Forces and potentials from energy bounds for ¹Σ⁺ and ³Σ⁺ in Li₂H⁵⁺ (line with spacings R and 3R/2, R = 1 bohr)

Two electrons move in the continuum around fixed nuclei: H, Li(1) and Li(2) lie on a line in that order, with spacings R and 3R/2, where R = 1. In atomic units Ĥ = h₁ + h₂ + 1/r₁₂, with h = −∇²/2 − 1/r_H − 3/r_Li(1) − 3/r_Li(2). Energies omit the nuclear repulsion, 3/1 + 9/1.5 + 3/2.5 = 10.2. The point group is C∞v, of whose rotations about the z axis only multiples of 45° are used to sort the states. In each of the sectors ¹Σ⁺ (totally symmetric) and ³Σ⁺, the levels are E₀ ≤ E₁ ≤ …, with each multiplet counted once. What does an enclosure of E₀ prove about the exact state?

Bounds are rounded outwards (lower ones and ρ down, upper ones up), and the factor 2λ + 2c − s is rounded up. Relative widths come from the printed numbers.

Certified lower bounds on the levels of h include −7.595 (1σ), −6.792 (2σ), −3.696 (3σ) and −3.110 (4σ). Their sums bound the levels of Ĥ, as the repulsion is positive. Bazley's projection, 1/r₁₂ ≥ (Q r₁₂ Q)⁻¹ with Q spanned by the pairs of 40 orbitals, restores part of it:

sector | some low configurations without repulsion | Bazley's E₀ ≥ | Bazley's E₁ ≥
¹Σ⁺ | (1σ)² −15.190, 1σ 2σ −14.387, (2σ)² −13.584 | −14.018 | −13.101
³Σ⁺ | 1σ 2σ −14.387, 1σ 3σ −11.291, 1σ 4σ −10.705 | −13.714 | −10.534

A normalized ψ of K correlated Gaussians has λ = ⟨Ĥ⟩ and r = (Ĥ − λ)ψ. Even with half its kinetic energy, h is certified to stay above −13.2. So with T the electrons' kinetic energy and any s > 0, Ĥ + c ≥ (T + s)/2 for c = 26.4 + s/2. Given ρ ≤ E₁ and μ ≥ ⟨r|(Ĥ + c)⁻¹|r⟩, the weighted Temple inequality bounds λ − E₀ by ε = μ(ρ + c)/(ρ − λ). Where Bazley's bound on E₀ is closer, ε is the distance to that. The part χ of ψ orthogonal to the exact state lies above ρ and has ⟨χ|Ĥ − E₀|χ⟩ ≤ ε, so ‖χ‖² ≤ b = ε/(ρ − λ) and ⟨χ|T|χ⟩ ≤ τ = 2ε + (2λ + 2c − s)b. By hydrogen's inequality ⟨χ|1/r|χ⟩ ≤ ‖χ‖‖∇χ‖, its 1/r₁₂ is at most √(bτ), and its Σ1/r over both electrons twice that. For an operator A ≥ 0, √⟨A⟩ obeys the triangle inequality, so the exact mean lies between the two values (√⟨ψ|A|ψ⟩ ± √⟨χ|A|χ⟩)², once the larger is divided by 1 − b. Each step is rounded outwards, with μ covering the rounding of λ, and each ± has one more unit in its last digit for the rounding of the root before it.

¹Σ⁺ has ρ = −13.101, s = 5 and c = 28.9. Some smaller bases give:

K | λ | μ | ε | b | τ | √(T in ψ) ± √τ | exact T
32 | −13.975 | 0.00947 | 0.043 | 0.0492 | 1.31 | 2.83 ± 1.16 | [2, 17]
64 | −13.9794 | 0.00117 | 0.0211 | 0.0241 | 0.642 | 2.830 ± 0.803 | [4.1, 13.6]
128 | −13.97981 | 9.99×10⁻⁵ | 0.00180 | 0.00205 | 0.0546 | 2.830 ± 0.235 | [6.7, 9.5]

At K = 256 (28 s), λ = −13.979850 and μ = 9.33×10⁻⁶. Rounding up, ε = 0.000168, b = 0.000168/0.878850 = 0.000192, τ = 2·0.000168 + 24.85·0.000192 = 0.00511 and √(bτ) = 0.000991.

A | mean in ψ | its root ± √(bound in χ) | exact mean | relative width
T | 8.01088 | 2.8303 ± 0.0716 | [7.61, 8.43] | 10%
1/r₁₂ | 0.90540 | 0.9515 ± 0.0316 | [0.84, 0.97] | 14%
Σ1/r_H | 1.48898 | 1.2202 ± 0.0447 | [1.38, 1.61] | 15%
Σ1/r_Li(1) | 3.93782 | 1.9844 ± 0.0447 | [3.76, 4.12] | 9.1%
Σ1/r_Li(2) | 3.19789 | 1.7883 ± 0.0447 | [3.04, 3.37] | 10%

³Σ⁺ has ρ = −10.534, s = 5 and c = 28.9. Some smaller bases give:

K | λ | μ | ε | b | τ | √(T in ψ) ± √τ | exact T
32 | −13.7026 | 0.00306 | 0.0114 | 0.00360 | 0.115 | 3.048 ± 0.341 | [7.3, 11.6]
64 | −13.70378 | 0.000307 | 0.00178 | 0.000562 | 0.0179 | 3.048 ± 0.135 | [8.4, 10.2]
128 | −13.703895 | 2.80×10⁻⁵ | 0.000163 | 5.15×10⁻⁵ | 0.00164 | 3.0478 ± 0.0406 | [9.04, 9.54]

At K = 256 (28 s), λ = −13.7039046 and μ = 3.73×10⁻⁶. Rounding up, ε = 0.0000217, b = 0.0000217/3.1699046 = 6.85×10⁻⁶, τ = 2·0.0000217 + 25.40·6.85×10⁻⁶ = 0.000218 and √(bτ) = 3.87×10⁻⁵.

A | mean in ψ | its root ± √(bound in χ) | exact mean | relative width
T | 9.28917 | 3.0478 ± 0.0149 | [9.19, 9.39] | 2.2%
1/r₁₂ | 0.668165 | 0.81741 ± 0.00624 | [0.657, 0.679] | 3.3%
Σ1/r_H | 1.437960 | 1.19915 ± 0.00881 | [1.416, 1.460] | 3.1%
Σ1/r_Li(1) | 3.725809 | 1.93024 ± 0.00881 | [3.691, 3.760] | 1.9%
Σ1/r_Li(2) | 3.681950 | 1.91884 ± 0.00881 | [3.648, 3.716] | 1.8%

The total energy E is E₀ ∈ [λ − ε, λ] plus the centres' own 10.2. The virial theorem gives the force on a uniform stretch, −R dE/dR = E + ⟨T⟩:

state | E | E + ⟨T⟩ | dE/dR | the frame tends to
¹Σ⁺ | [−3.7801, −3.7798] | [3.8299, 4.6502] | [−4.66, −3.82] | expand
³Σ⁺ | [−3.5040, −3.5039] | [5.6860, 5.8861] | [−5.89, −5.68] | expand

The exact means are ordered (with overlapping ones in braces) as follows.
T: ¹Σ⁺ < ³Σ⁺
1/r₁₂: ³Σ⁺ < ¹Σ⁺
Σ1/r_H: {¹Σ⁺, ³Σ⁺}
Σ1/r_Li(1): {³Σ⁺, ¹Σ⁺}
Σ1/r_Li(2): ¹Σ⁺ < ³Σ⁺